Choosing N-representability conditions beyond P, Q and G: 8 electrons in 7 orbitals of carbonyl ylide with its C3–H7 bond stretched to 2.40 Å

Carbonyl ylide (C₂H₄O, SMILES C=[O+][CH2-], with its heavy atoms numbered from the left), with its C3–H7 bond stretched from 1.07 to 2.40 Å. Bond lengths in Å: C1–O, O–C3 1.29. We keep 8 electrons in 7 localized RHF/6-31G orbitals, and freeze the other 16. Filled in the mean field: 1 = σ(O–C3), 2 = σ(C3–H7), 3 = π(C1–O–C3), 4 = p(C1) − p(C3). Empty: 5 = π*(C1–O–C3), 6 = σ*(C3–H7), 7 = σ*(O–C3).

H = Σ h_pq E_pq + ½ Σ (pq|rs)(E_pq E_rs − δ_qr E_ps), where E_pq = a_p†a_q + b_p†b_q, and a and b annihilate up and down electrons. Our bounds are for this finite model, defined by these rounded integrals, with h_pq = h_qp, (pq|rs) = (qp|rs) = (rs|pq) and all others zero. Repulsion integrals under 12 were replaced by their mean field. All energies are in millihartree.
h11 = −4619, h22 = −2368, h33 = −3561, h44 = −2549, h55 = −2791, h66 = −2437, h77 = −3060, h12 = −57, h16 = 65, h17 = −210, h26 = −605, h27 = 81, h34 = 212, h35 = 442, h45 = 314, h67 = 117
(11|11) = 883, (11|22) = 302, (11|33) = 609, (11|44) = 381, (11|55) = 489, (11|66) = 359, (11|77) = 726, (22|22) = 424, (22|33) = 239, (22|44) = 254, (22|55) = 253, (22|66) = 441, (22|77) = 331, (33|33) = 598, (33|44) = 355, (33|55) = 470, (33|66) = 275, (33|77) = 520, (44|44) = 386, (44|55) = 388, (44|66) = 280, (44|77) = 387, (55|55) = 446, (55|66) = 288, (55|77) = 462, (66|66) = 486, (66|77) = 390, (77|77) = 686
(13|13) = 63, (14|14) = 14, (15|15) = 22, (16|16) = 15, (17|17) = 170, (24|24) = 12, (26|26) = 176, (27|27) = 16, (34|34) = 54, (35|35) = 119, (37|37) = 23, (45|45) = 140, (46|46) = 13, (47|47) = 17, (57|57) = 26, (67|67) = 28
(11|16) = −34, (11|17) = 115, (11|26) = 131, (11|27) = −28, (11|34) = −61, (11|35) = −140, (11|45) = −71, (11|67) = −50, (22|16) = 18, (22|17) = −43, (22|34) = −52, (22|45) = −86, (33|16) = −27, (33|17) = 117, (33|26) = 83, (33|27) = −19, (33|35) = −151, (33|67) = −33, (44|17) = −24, (44|26) = 95, (44|35) = 26, (55|16) = −14, (55|17) = 41, (55|26) = 96, (55|35) = −52, (55|67) = −16, (66|16) = 19, (66|17) = −48, (66|26) = 12, (66|34) = −61, (66|45) = −100, (77|16) = −20, (77|17) = 29, (77|26) = 149, (77|27) = −12, (77|34) = −73, (77|35) = −84, (77|45) = −107, (77|67) = −27
(12|17) = −13, (12|26) = 15, (13|14) = −20, (13|15) = −23, (13|37) = 18, (13|47) = 14, (13|57) = −34, (14|47) = −14, (14|57) = 15, (15|37) = −21, (16|17) = −25, (16|35) = 16, (17|26) = −33, (17|34) = 31, (17|35) = −97, (17|45) = 55, (17|67) = −19, (24|46) = 12, (26|34) = −30, (26|45) = −50, (27|67) = 20, (34|45) = 84, (35|67) = 19, (47|57) = −15

How cheaply can we bound the energy E of the lowest singlet to within 1.5? The variational 2-RDM (two-electron reduced density matrix) lower bound, or bootstrap, is a semidefinite program. Its unknowns are the one- and two-body moments (expectation values), and it minimizes ⟨H⟩ under conditions that the true state meets. The moments that it finds, the minimizer, need not be those of any state. They can be taken real, and averaged over spin rotations and the changes of orbitals' signs that leave H unchanged. We start with the sum rules ⟨N⟩ = 8, ⟨E_pq N⟩ = 8⟨E_pq⟩ and ⟨S²⟩ = 0, and with ⟨O†O⟩ ≥ 0 for every O that removes two electrons (the P condition), adds two (Q) or moves one (G). At each step we try further conditions, going on to larger ones, up to a limit, if none gains much. We shortlist them by their results, and from that list keep the cheapest that meets the target, or else the cheapest that gains at least nine tenths as much as the best.

For orbital 1, say, n1 = E11, m1 = 2 − n1, S1 is its spin, and z1, s1 and d1 project on zero, single and double occupation. A configuration lists the number of electrons in each orbital. The upper bound comes from a trial state, here the lowest singlet eigenvector, at −15790.48. Its main configurations, with their weights rounded down, are 2222000 76.1%, 2022020 11.5%, 2220200 8.4%, 2020220 1.3%, 2202200 0.49%, 1212101 0.44%. Numbers are computed in floating point unless they are called proved. Proved bounds are rounded outwards. Unproved energies and gains can be off by 1 in their last digit, as we round them so that they add up. Working uses the printed numbers, an expectation value given without working uses the unrounded moments, and a 0 may be a small number rounded.

Step 1. P, Q and G give −15800.70, which leaves a gap of 10.22. We show a few of the moments, rounded, in units of 10⁻⁴. We mostly pick ones that differ a lot from the trial state's, or that a test below depends on.
moment | meaning | trial state | minimizer
d6 | σ*(C3–H7) doubly occupied | 1330 | 1323
m1n6 | holes in σ(O–C3) times electrons in σ*(C3–H7) | 69 | 291
m2n6 | holes in σ(C3–H7) times electrons in σ*(C3–H7) | 5334 | 5474
S4·S6 | spin correlation of orbital 4 and σ*(C3–H7) | 1 | −157
S5·S6 | spin correlation of π*(C1–O–C3) and σ*(C3–H7) | −2 | −134
E53 | an electron from π(C1–O–C3) to π*(C1–O–C3) | −555 | −428
E62E54 | electrons from σ(C3–H7) to σ*(C3–H7) and from orbital 4 to π*(C1–O–C3) | 993 | 1931
Against the trial state, the minimizer changes the terms of H that move no electrons by +10.5. Among the others, it saves most on moving two electrons from σ(C3–H7) and orbital 4 to π*(C1–O–C3) and σ*(C3–H7) (−9.4), then an electron from π(C1–O–C3) to π*(C1–O–C3) (−4.1), then two electrons from σ(O–C3) and π(C1–O–C3) to π*(C1–O–C3) and σ*(O–C3) (−3.6).

Erdahl's T1 condition is ⟨O†O + OO†⟩ ≥ 0 for any sum O of products of three annihilators. The three-body terms cancel. T2 is like T1, but for products of a creator followed by two annihilators. The negative eigenvalues of the whole T1 matrix, over spin orbitals, add up to −2838 in those units, with most weight on products of the orbitals 245 (13%), 266 (9%), 246 (8%) and 167 (8%). Those of T2 add up to −13814, led by 6†45 (6%), 2†26 (4%), 4†46 (3%) and 5†26 (3%).

To find the numbered tests, we scan thousands of simple inequalities at the minimizer, and pick a few that it breaks, favouring short ones with a large estimated gain.

(1) An odd number of electrons in σ(O–C3), σ(C3–H7) and σ*(O–C3) leaves a net spin. With Y = m1 + m2 − 2 n6 − n7 + 1 and T = S1 + S2 + S7, Y + 2Tz is odd, so its square is at least 1, and averaging over rotations gives 3Y² + 4T² ≥ 3.
⟨Y²⟩ = ⟨1 + 3 m1 + 3 m2 − n7 + 2 z1 + 2 z2 + 8 d6 + 2 d7 + 2 m1m2 − 4 m1n6 − 2 m1n7 − 4 m2n6 − 2 m2n7 + 4 n6n7⟩ = 10000 + 3(202) + 3(2749) − 210 + 2(52) + 2(1330) + 8(1323) + 2(66) + 2(237) − 4(291) − 2(309) − 4(5474) − 2(132) + 4(165) = 9315
⟨T²⟩ = ⟨¾ s1 + ¾ s2 + ¾ s7 + 2 S1·S2 + 2 S1·S7 + 2 S2·S7⟩ = ¾(99) + ¾(89) + ¾(78) + 2(−6) + 2(−56) + 2(−17) = 41.5
⟨3Y² + 4T² − 3⟩ = 3(9315) + 4(41.5) − 30000 = −1889, which is impossible. The trial state gives 101.

(2) X = n6 − m2, the electrons in σ(C3–H7) and σ*(C3–H7) less 2, takes integer values, so X² ≥ X.
⟨X⟩ = ⟨n6 − m2⟩ = 3086 − 2749 = 337
⟨X²⟩ = ⟨m2 + n6 + 2 z2 + 2 d6 − 2 m2n6⟩ = 2749 + 3086 + 2(1330) + 2(1323) − 2(5474) = 193
⟨½X(X − 1)⟩ = ½(193) − ½(337) = −72, which is impossible. The trial state gives 6.6.

Braces limit O to some orbitals. Three sets in braces give the orbitals for each of O's three factors. Doublet or quartet limits O to that spin. We can ask that a few orbitals have a positive reduced density matrix, with only the electron numbers and spins that the other orbitals can complete. Its higher moments are new unknowns, shared with any other condition on those orbitals.
A condition's cost is its number of Lagrange multipliers: one for an equation or inequality, and r(r + 1)/2 for each spin block with r rows, which makes 3724 for P, Q and G. Its least eigenvalue is that of its matrix at the current minimizer, in the moments' units, with a row for each distinct product of operators. Its gain is the rise in the bound when we add it and solve again. A density matrix has a row for each allowed state. Higher moments are chosen to make the least eigenvalue as large as possible, even where kept conditions share them.
To search for good orbitals for a type of condition, we estimate the gains of many choices, solve with up to three of the most promising, and list the best. Other candidates may just take the orbitals of a numbered test. In all we solve with 13 conditions, and list 8.
condition | cost | least eigenvalue | gain
(2) alone | 1 | – | 0.19
(1) alone | 1 | – | 0.17
density matrix of {2,6} | 15 | −11 | 0.19
density matrices of {2,4,6} and {3,4,5} | 210 | −9.3 | 2.61
T2 on {2,4,5}†{2,4}{2,6} | 276 | −152 | 0.68
T1 on {2,3,4,5,6} | 875 | −172 | 2.49
density matrix of {1,2,6,7} | 902 | −1.7 | 1.58
doublet T2 on {2,4,6}†{3,4,5}{4,5,6} | 903 | −181 | 0.54
We keep the density matrices of {2,4,6} and {3,4,5}, and the gap falls to 7.61.

Step 2.
moment | meaning | trial state | minimizer
d7 | σ*(O–C3) doubly occupied | 36 | 62
m1m2 | holes in σ(O–C3) times holes in σ(C3–H7) | 53 | 237
m1n6 | holes in σ(O–C3) times electrons in σ*(C3–H7) | 69 | 293
S5·S7 | spin correlation of π*(C1–O–C3) and σ*(O–C3) | −19 | −42
E62E54 | electrons from σ(C3–H7) to σ*(C3–H7) and from orbital 4 to π*(C1–O–C3) | 993 | 1792

The negative eigenvalues of T1 add up to −1717, led by 167 (13%), 246 (10%), 157 (7%) and 256 (6%). Those of T2 add up to −9387, led by 5†26 (3%), 2†17 (3%), 6†26 (3%) and 2†26 (3%).

(3) The spin of σ*(O–C3) can't pair fully with σ(O–C3) and π*(C1–O–C3) at once. They have spin j ≤ 1, and its product with a spin ½ is at least −(j + 1)/2. So S7·(S1 + S5) ≥ −s7.
⟨s7 + S1·S7 + S5·S7⟩ = 77 + (−56) + (−42) = −21, which is impossible. The trial state gives 14.3. Mixing in 21/35.3 ≈ 59% of the trial state would repair it, so alone it can close at most that much of the gap.

(4) An odd number of electrons in σ(O–C3), σ*(C3–H7) and σ*(O–C3) leaves a net spin. With Y = m1 − n6 − n7 + 1 and T = S1 − S6 + S7, Y + 2Tz is odd, so 3Y² + 4T² ≥ 3.
⟨Y²⟩ = ⟨1 + 3 m1 − n6 − n7 + 2 z1 + 2 d6 + 2 d7 − 2 m1n6 − 2 m1n7 + 2 n6n7⟩ = 10000 + 3(201) − 2834 − 200 + 2(52) + 2(1368) + 2(62) − 2(293) − 2(300) + 2(146) = 9639
⟨T²⟩ = ⟨¾ s1 + ¾ s6 + ¾ s7 − 2 S1·S6 + 2 S1·S7 − 2 S6·S7⟩ = ¾(98) + ¾(99) + ¾(77) − 2(−13) + 2(−56) − 2(18) = 83.5
⟨3Y² + 4T² − 3⟩ = 3(9639) + 4(83.5) − 30000 = −749, which is impossible. The trial state gives 155. So alone it can close at most 749/904 ≈ 83% of the gap.

T2′ extends T2 by letting each of its two squares add its own single annihilators, on any of the same orbitals, to O.
We solve with 31 conditions, and list 12. From a long list like this one we also drop some at random, but never the best of all.
condition | cost | least eigenvalue | gain
(4) alone | 1 | – | 0.12
(3) alone | 1 | – | 0.11
density matrix of {1,6,7} | 105 | −2.7 | 0.25
density matrix of {1,5,7} | 105 | −1.3 | 0.22
density matrices of {1,2,6}, {1,2,7}, {1,5,7} and {3,4,7} | 420 | −4.0 | 0.74
T2′ on {1,2,7} | 606 | −43 | 0.24
T1 on {1,2,4,6,7} | 875 | −58 | 1.02
doublet T2 on {1,2,3,4,5,6,7}†{7}{1,5,6} | 903 | −31 | 0.49
density matrices of {1,2,6,7} and {1,5,6,7} | 1804 | −1.6 | 1.98
doublet T2 on {2,4,6,7}†{1,5,7}{2,6,7} | 2346 | −42 | 0.67
T1 on {1,2,3,5,6,7} | 2695 | −58 | 1.59
T2 on {1,2,4,5,6,7}†{1,2,6,7}{1,2,6,7} | 5322 | −61 | 1.45
We keep the density matrices of {1,2,6,7} and {1,5,6,7}, and the gap falls to 5.63.

Step 3.
moment | meaning | trial state | minimizer
m1n7 | holes in σ(O–C3) times electrons in σ*(O–C3) | 226 | 262
m2m3 | holes in σ(C3–H7) times holes in π(C1–O–C3) | 54 | 236
m3n6 | holes in π(C1–O–C3) times electrons in σ*(C3–H7) | 56 | 254
m3n7 | holes in π(C1–O–C3) times electrons in σ*(O–C3) | 65 | 129
E62E54 | electrons from σ(C3–H7) to σ*(C3–H7) and from orbital 4 to π*(C1–O–C3) | 993 | 1716

The negative eigenvalues of T1 add up to −1094, led by 246 (13%), 357 (9%), 256 (7%) and 456 (6%). Those of T2 add up to −6404, led by 5†26 (3%), 2†26 (3%), 6†26 (3%) and 3†24 (3%).

(5) An odd number of electrons in σ(O–C3), π(C1–O–C3) and σ*(O–C3) leaves a net spin. With Y = m1 + m3 − n7 − 1 and T = S1 + S3 + S7, Y + 2Tz is odd, so 3Y² + 4T² ≥ 3.
⟨Y²⟩ = ⟨1 − m1 − m3 + 3 n7 + 2 z1 + 2 z3 + 2 d7 + 2 m1m3 − 2 m1n7 − 2 m3n7⟩ = 10000 − 191 − 243 + 3(194) + 2(43) + 2(79) + 2(48) + 2(78) − 2(262) − 2(129) = 9862
⟨T²⟩ = ⟨¾ s1 + ¾ s3 + ¾ s7 + 2 S1·S3 + 2 S1·S7 + 2 S3·S7⟩ = ¾(105) + ¾(84) + ¾(97) + 2(−28) + 2(−61) + 2(21) = 78.5
⟨3Y² + 4T² − 3⟩ = 3(9862) + 4(78.5) − 30000 = −100, which is impossible. The trial state gives 74.

We solve with 12 conditions, and list 8.
condition | cost | least eigenvalue | gain
density matrix of {1,3,7} | 105 | −0.47 | 0.15
density matrices of {1,3,7}, {1,4,7}, {3,4,7} and {3,5,7} | 420 | −0.78 | 0.42
T1 on {1,3,4,5,7} | 875 | −25 | 0.56
T2 on {2,4,5,6}†{2,6}{2,3,4,6} | 1386 | −53 | 0.35
T1 on {1,2,3,5,6,7} | 2695 | −24 | 0.55
all of T1 | 6958 | −74 | 1.69
T2′ on {3,4,5,6,7}†{2,3,4,6}{2,3,4,6,7} | 10053 | −100 | 0.87
T2 on {2,3,4,5,6,7}†{2,3,4,6}{2,3,4,6,7} | 12270 | −98 | 0.87
We keep all of T1, and the gap falls to 3.94.

Step 4.
moment | meaning | trial state | minimizer
m2m4 | holes in σ(C3–H7) times holes in orbital 4 | 582 | 445
m3n6 | holes in π(C1–O–C3) times electrons in σ*(C3–H7) | 56 | 152
S4·S6 | spin correlation of orbital 4 and σ*(C3–H7) | 1 | −21
E53² | a pair from π(C1–O–C3) to π*(C1–O–C3) | −1415 | −1534
E62E54 | electrons from σ(C3–H7) to σ*(C3–H7) and from orbital 4 to π*(C1–O–C3) | 993 | 1357
Against the trial state, the minimizer changes the terms of H that move no electrons by +5.1. Among the others, it saves most on moving two electrons from σ(C3–H7) and orbital 4 to π*(C1–O–C3) and σ*(C3–H7) (−3.6), then a pair from π(C1–O–C3) to π*(C1–O–C3) (−1.4), then two electrons from σ(C3–H7) and π(C1–O–C3) to orbital 4 and σ*(C3–H7) (−1.3).

The whole T1 matrix has hardly any negative part. The negative eigenvalues of T2 add up to −1817, led by 2†26 (6%), 6†26 (6%), 4†46 (5%) and 4†36 (4%).

Three-positivity is ⟨O†O⟩ ≥ 0 for every O with terms of degree one and three, with the three-body moments as new unknowns.
We solve with 10 conditions, and list 6.
condition | cost | least eigenvalue | gain
T1 on {1,2,3,4,5,6} | 2695 | 0.67 | 0.00
T2 on {2,3,4,5,6}†{2,6}{3,4,5,6} | 3480 | −62 | 0.57
three-positivity on {2,4,5,6} | 5732 | −24 | 0.25
T2 on {2,3,4,5,6,7}†{2,3,4,6}{2,3,4,6,7} | 12270 | −65 | 0.56
T2′ on {1,3,4,5,6,7}†{1,2,3,4,5}{1,2,3,4,5,6} | 29295 | −77 | 1.77
T2′ on {1,2,3,4,5,6} | 30201 | −102 | 1.54
We keep T2′ on {1,3,4,5,6,7}†{1,2,3,4,5}{1,2,3,4,5,6}, and the gap falls to 2.17.

Step 5.
moment | meaning | trial state | minimizer
m2m4 | holes in σ(C3–H7) times holes in orbital 4 | 582 | 439
m2n5 | holes in σ(C3–H7) times electrons in π*(C1–O–C3) | 636 | 512
n5n6 | electrons in π*(C1–O–C3) times electrons in σ*(C3–H7) | 639 | 523
E51E73 | electrons from σ(O–C3) to π*(C1–O–C3) and from π(C1–O–C3) to σ*(O–C3) | −290 | −218
E62E54 | electrons from σ(C3–H7) to σ*(C3–H7) and from orbital 4 to π*(C1–O–C3) | 993 | 1157

The negative eigenvalues of T2 add up to −366, led by 2†26 (5%), 4†26 (5%), 3†15 (4%) and 5†37 (4%).

We solve with 7 conditions, and list 6.
condition | cost | least eigenvalue | gain
density matrices of {1,2,3}, {1,2,4}, {1,2,5} and {1,3,4} | 420 | 0.04 | 0.00
three-positivity on {1,2,3,4} | 5732 | 0.30 | 0.00
T2′ on {1,2,3,4,5,6} | 30201 | −24 | 0.28
T2 on {1,2,3,4,5,6,7}†{1,2,3,4,5}{1,2,3,4,5,6} | 35700 | −13 | 0.30
all of T2 | 69874 | −18 | 1.49
all of T2′ | 74781 | −36 | 1.49
We keep all of T2, and the gap falls to 0.68.

These five additions cost 108141, and meet the target. Leaving out each addition in turn would lose 0.00, 0.00, 0.00, 0.00 and 1.49. So T2′ on {1,3,4,5,6,7}†{1,2,3,4,5}{1,2,3,4,5,6}, the costliest that the target can spare, could now be dropped, which would save 29295 and leave a gap of 0.68. For comparison, P, Q and G would leave 4.88 with all of T1 at a cost of 6958, or 0.69 with all of T2′ at a cost of 74781.

For the conditions that we kept, the Lagrange multipliers write H as a constant plus terms with nonnegative expectation values (a sum-of-squares certificate, too long to print). Rounding them and the trial state, checking in exact arithmetic and rounding the result outwards proves −15791.16 ≤ E ≤ −15790.48.
Evaluating the certificate in the trial state shows where the remaining gap is, rounded so as to add up: 0.01 in Q, 0.17 in G, 0.01 in the density matrices of {1,2,6,7} and {1,5,6,7} and 0.49 in all of T2. The other conditions have under 0.01 each.